Rydberg blockade on a 7×5 array, at detuning Δ = 3

35 atoms sit on a square grid of spacing 1:
  1  2  3  4  5
  6  7  8  9 10
 11 12 13 14 15
 16 17 18 19 20
 21 22 23 24 25
 26 27 28 29 30
 31 32 33 34 35
A radius of 1.2 blockades 58 pairs. No such pair may be doubly excited. In units of half the Rabi frequency, H = −Σ σˣᵢ − Δk on the allowed configurations, where k counts excited atoms and Δ = 3. Bound the lowest energy E₀.

Bounds, including those on Hψ/ψ, ⟨k⟩ and the cliques' levels, are rounded outwards (lower ones down, upper ones up). Widths come from the printed bounds.

Keeping the blockade only inside the cliques {1,2}, {3,8}, {4,5}, {6,7}, {9,10}, {11,12}, {13,18}, {14,15}, {16,17}, {19,24}, {20,25}, {21}, {22,23}, {26,27}, {28,33}, {29,30}, {31,32}, {34,35} enlarges the space, which can only lower the energy. Each clique is then a superatom whose drive grows as √size, with lowest level −(3 + √(9 + 4×2))/2 > −3.562 and −(3 + √(9 + 4×1))/2 > −3.303, so E₀ ≥ −17×3.562 − 3.303 = −63.857. Keeping it inside the larger parts {1…17} and {18…35}, with 2027 and 3059 states, certified diagonalization gives E₀ ≥ −29.728 − 29.732 = −59.46.

Off-diagonal elements are ≤ 0, so E₀ ≥ min Hψ/ψ for any ψ > 0 (Barta). The N(k) configurations with k excitations leave at most F(k) atoms free to be excited. Take ψ = 1.8ᵏ. Then Hψ/ψ (last column) is lowest for an excited set that leaves the most free:
k | N | F | −k/1.8 − 3k − 1.8F ≥
0 | 1 | 35 | −63
1 | 35 | 32 | −61.16
2 | 537 | 29 | −59.32
3 | 4773 | 27 | −59.27
4 | 27,381 | 25 | −59.23
5 | 107,004 | 23 | −59.18
6 | 293,409 | 21 | −59.14
7 | 573,797 | 19 | −59.09
8 | 807,161 | 17 | −59.05
9 | 820,006 | 15 | −59
10 | 602,827 | 13 | −58.96
11 | 321,496 | 11 | −58.92
12 | 125,145 | 9 | −58.87
13 | 36,053 | 7 | −58.83
14 | 7895 | 6 | −60.58
15 | 1363 | 4 | −60.54
16 | 188 | 2 | −60.49
17 | 19 | 1 | −62.25
18 | 1 | 0 | −64
So this ψ gives E₀ ≥ −64.00. From above, ψ = 4.4ᵏ weights the rows by N×19.36ᵏ, mostly k = 14 (2.0%), k = 15 (6.8%), k = 16 (18.3%), k = 17 (35.8%) and k = 18 (36.5%). The unrounded weights give ⟨k⟩ ≥ 16.958, so E₀ ≤ −(3 + 2/4.4)⟨k⟩ ≤ −58.58.

Now let ψ be any function of k. Barta gives E₀ ≥ −60.64 if every ratio r(k) = ψ(k+1)/ψ(k) has F(k)r(k) ≤ 60.64 − 3k − k/r(k−1). Rounding each down:
  r(0) = 60.64/35 → 1.732
  r(1) = (60.64 − 3 − 1/1.732)/32 → 1.783
  r(2) = (60.64 − 6 − 2/1.783)/29 → 1.845
  r(3) = (60.64 − 9 − 3/1.845)/27 → 1.852
  then 1.859, 1.867, 1.877, 1.89, 1.906, 1.927, 1.957, 2.001, 2.071, 2.194, 2.043, 2.074, 2.462, 2.735
and finally 60.64 − 54 − 18/2.735 ≈ 0.059 ≥ 0. This is a tridiagonal eigenproblem with squared off-diagonals (k+1)F(k) = 35, 64, 87, 108, 125, 138, 147, 152, 153, 150, 143, 132, 117, 98, 90, 64, 34, 18. Rayleigh's upper bound replaces F(k) by its mean (k+1)N(k+1)/N(k), giving 35, 61.4, 80.0, 91.8, 97.7, 98.7, 95.8, 90.0, 82.3, 73.5, 64.5, 56.1, 48.7, 42.9, 38.8, 35.3, 29.2, 17.1.

Barta's and Rayleigh's bounds, each optimized separately, with parameters counted after symmetry and widths relative to the 4.63 that driving provably gains below −54:
  ψ(k), from the two tridiagonal eigenvalues (18 parameters): [−60.64, −58.63], 43%
The larger parts do better from below, and narrow that to [−59.46, −58.63], 18%.

Elsewhere ψ(k) gives [−7.59, −7.21] at Δ = −4, [−23.34, −18.48] at Δ = 0, [−45.87, −41.96] at Δ = 2 and [−360.90, −360.84] at Δ = 20. For large Δ the ends approach −18Δ − 18/Δ and −18Δ − 17.1/Δ.